Order of two Bloch levels at Γ in a simple cubic lattice with space group Pn3̄m

A particle in the infinite continuum has H = −∇² + V, with

V = −0.3 C₁ − 0.5 C₂
C₁ = cos(x + y) − cos(x − y) + cyclic
C₂ = cos 3x cos y cos z + cyclic

Lengths are in units of a/2π and energies of (2πħ/a)²/2m, for a cube of side a. Reciprocal vectors G = (h, j, l) have integer entries, and |G|² = h² + j² + l².

At Bloch vector k = (0, 0, 0), sector A is even under (x, y, z) → (−z + π, y, −x + π) and (x + π, −y, z + π), and odd under (−x, y + π, z + π). Sector B is even under (z, y, x) and (y, x, z), and odd under (−x, y + π, z + π). Bound their lowest levels, E_A and E_B, and Δ = E_B − E_A. “+ cyclic” adds the two images, under x → y → z → x, of all the terms before it in its sum.

Bounds are rounded outwards (lower ones down, upper ones up). Percentages, and bounds on Δ for this V, come from the printed numbers.

Term by term V ≥ −(0.3×6 + 0.5×3) = −3.3, and subdividing the cell proves V ≥ v = −1.51.

Sector A has symmetrized waves of kinetic energy 1, 2, 3, …, of which 15 are needed.

function | kinetic energy t | mean square
f₁ = cos y | 1 | 1/2
f₂ = sin x cos y sin z | 3 | 1/8
f₃ = cos 2x cos y + cos y cos 2z | 5 | 1/2
f₄ = sin x sin 2y + sin 2y sin z | 5 | 1/2
f₅ = cos x cos 2y cos z | 6 | 1/8
f₆ = sin 2x sin 2z | 8 | 1/4
f₇ = cos 2x sin 2y sin z + sin x sin 2y cos 2z | 9 | 1/4
f₈ = cos 2x cos y cos 2z | 9 | 1/8
f₉ = cos 3x cos z + cos x cos 3z | 10 | 1/2
f₁₀ = sin 2x cos 2y sin 2z | 12 | 1/8
f₁₁ = cos 3x cos 2y cos z + cos x cos 2y cos 3z | 14 | 1/4
f₁₂ = cos x cos 4y cos z | 18 | 1/8
f₁₃ = sin 4x sin 2z + sin 2x sin 4z | 20 | 1/2
f₁₄ = sin 4x cos 2y sin 2z + sin 2x cos 2y sin 4z | 24 | 1/4
f₁₅ = sin 2x cos 4y sin 2z | 24 | 1/8

C₁f₁ = −2 f₂ − f₄
C₂f₁ = (1/2) f₅ + (1/2) f₉ + (1/2) f₁₁ + (1/2) f₁₂
Vf₁ = 0.6 f₂ + 0.3 f₄ − 0.25 f₅ − 0.25 f₉ − 0.25 f₁₁ − 0.25 f₁₂
C₁f₂ = −(1/2) f₁ + (1/2) f₃ − (1/2) f₄ + (1/2) f₇ − (1/2) f₈
C₂f₂ = −(1/4) f₆ − (1/8) f₁₀ + (1/8) f₁₃ + (1/8) f₁₄ + (1/8) f₁₅
Vf₂ = 0.15 f₁ − 0.15 f₃ + 0.15 f₄ + 0.125 f₆ − 0.15 f₇ + 0.15 f₈ + 0.0625 f₁₀ − 0.0625 f₁₃ − 0.0625 f₁₄ − 0.0625 f₁₅

So f₁ has energy θ = 1, and squared couplings (after normalization) w₂ = 0.6²/4 = 0.09, w₄ = 0.3² = 0.09, w₅ = 0.25²/4 = 0.015625, w₉ = 0.25² = 0.0625, w₁₁ = 0.25²/2 = 0.03125 and w₁₂ = 0.25²/4 = 0.015625. Orthogonal to f₁ and f₂, H ≥ t + v ≥ 2 − 1.51 = 0.49. So E = 0.489 is a lower bound if the Schur complement of H − E on f₁ and f₂ is nonnegative. Each other function lowers that by at most the product of its couplings over t + v − E, which leaves 1/2 × [[a, b], [b, c]], with
a = 0.511 − 0.09/3.001 − 0.015625/4.001 − 0.0625/8.001 − 0.03125/12.001 − 0.015625/16.001 ≥ 0.4657
c = 0.62775 − 0.045/3.001 − 0.0078125/6.001 − 0.016875/7.001 − (1/1024)/10.001 − (1/256)/18.001 − (3/1024)/22.001 ≥ 0.6085
|b| = |0.15 − 0.045/3.001| ≤ 0.1351
As a > 0 and ac ≥ b², E_A ≥ 0.489. From above, f₁ + u f₂ has energy (1 + 0.3 u + 0.75 u²)/(1 + 0.25 u²), and u = −0.29 gives E_A ≤ 0.956.

Sector B starts at t = 1, 3, 5, …, of which nine are needed.

function | t | mean square
g₁ = sin x + sin y + sin z | 1 | 3/2
g₂ = sin x sin y sin z | 3 | 1/8
g₃ = cos 2x sin y + cos 2x sin z + cyclic | 5 | 3/2
g₄ = sin 2x cos y cos z + cyclic | 6 | 3/8
g₅ = cos 2x cos 2y sin z + cyclic | 9 | 3/8
g₆ = sin 2x sin 2y sin 2z | 12 | 1/8
g₇ = cos 3x sin 2y cos z + cos 3x cos y sin 2z + cyclic | 14 | 3/4
g₈ = sin 4x cos y cos z + cyclic | 18 | 3/8
g₉ = sin 4x sin 2y sin 2z + cyclic | 24 | 3/8

C₁g₁ = −2 g₁ − 6 g₂ + g₃
C₂g₁ = −(1/2) g₄ + (1/2) g₇ + (1/2) g₈
Vg₁ = 0.6 g₁ + 1.8 g₂ − 0.3 g₃ + 0.25 g₄ − 0.25 g₇ − 0.25 g₈
C₁g₂ = −(1/2) g₁ + (1/2) g₃ − (1/2) g₅
C₂g₂ = −(3/8) g₆ + (1/8) g₉
Vg₂ = 0.15 g₁ − 0.15 g₃ + 0.15 g₅ + 0.1875 g₆ − 0.0625 g₉

Here θ = 1 + 0.6 = 1.6, and w₂ = 1.8²/12 = 0.27, w₃ = 0.3² = 0.09, w₄ = 0.25²/4 = 0.015625, w₇ = 0.25²/2 = 0.03125 and w₈ = 0.25²/4 = 0.015625. Keeping g₁ and g₂, with E = 1.41 below 5 − 1.51:
a = 0.19 − 0.09/2.08 − 0.015625/3.08 − 0.03125/11.08 − 0.015625/15.08 ≥ 0.1378
c = 0.1325 − 0.0225/2.08 − 0.005625/6.08 − (3/1024)/9.08 − (1/1024)/21.08 ≥ 0.1203
|b| = |0.15 − 0.045/2.08| ≤ 0.1284
As a > 0 and ac ≥ b², E_B ≥ 1.41. From above, g₁ + u g₂ has energy (1.6 + 0.3 u + 0.25 u²)/(1 + (1/12) u²), and u = −1.1 gives E_B ≤ 1.429.

So far 0.454 ≤ Δ ≤ 0.94, which already puts A lower. Now let P project on a sector's n functions of least kinetic energy, listed above or not. Ritz's upper bound ignores the rest. Schur's lower bound keeps the couplings to them, but lowers V to −1.51 among them. Aronszajn's lowers W = V + 1.51 ≥ 0 to WP(PWP)⁻¹PW, and also bounds the second level, which Temple's inequality needs.

sector | n | Ritz (upper) | Schur | Aronszajn | Temple | (upper − best lower)/splitting | time
A | 1 | 1.00 | 0.48 | 0.48 | no bound | 106% | 4 ms
A | 3 | 0.956 | 0.913 | 0.915 | 0.758 | 8.4% | 4 ms
A | 7 | 0.938 | 0.925 | 0.925 | 0.828 | 2.7% | 5 ms
A | 17 | 0.9304 | 0.9267 | 0.9267 | 0.8851 | 0.76% | 6 ms
A | 40 | 0.9271034 | 0.9270940 | 0.9270940 | 0.9268510 | 0.0019% | 13 ms
B | 1 | 1.60 | 1.00 | 1.07 | 0.71 | 108% | 5 ms
B | 3 | 1.4244 | 1.4144 | 1.4145 | 1.3803 | 2.0% | 5 ms
B | 7 | 1.4205 | 1.4165 | 1.4165 | 1.3910 | 0.82% | 5 ms
B | 16 | 1.417082 | 1.417014 | 1.417014 | 1.416184 | 0.014% | 6 ms
B | 36 | 1.41701891 | 1.41701875 | 1.41701875 | 1.41701479 | 3.3×10⁻⁵% | 8 ms

Hence 0.48991535 ≤ Δ ≤ 0.48992491, and A is lower. Among all the levels at this k (uncertified), E_A is shared by bands 4 to 6 and E_B is band 7.

First-order perturbation theory gives Δ = 0.6. Second order gives 1 − 0.09/2 − 0.09/4 − 0.015625/5 − 0.0625/9 − 0.03125/13 − 0.015625/17 ≈ 0.9191 for A, which is provably too low, by about 1.6% of |Δ|. For B it gives 1.6 − 0.27/2 − 0.09/4 − 0.015625/5 − 0.03125/13 − 0.015625/17 ≈ 1.4361, which is provably too high, by about 3.9% of |Δ|.

With λV in place of V, the two unrounded second-order sums predict Δ ≈ 0.6 λ − 0.08306 λ².

λ | predicted | certified Δ
−1 | −0.683 | [−0.655, −0.654]
0.25 | 0.145 | [0.144, 0.145]
0.5 | 0.279 | [0.275, 0.276]
1 | 0.517 | [0.489, 0.490]
2 | 0.868 | [0.715, 0.716]
4 | 1.07 | [0.750, 0.751]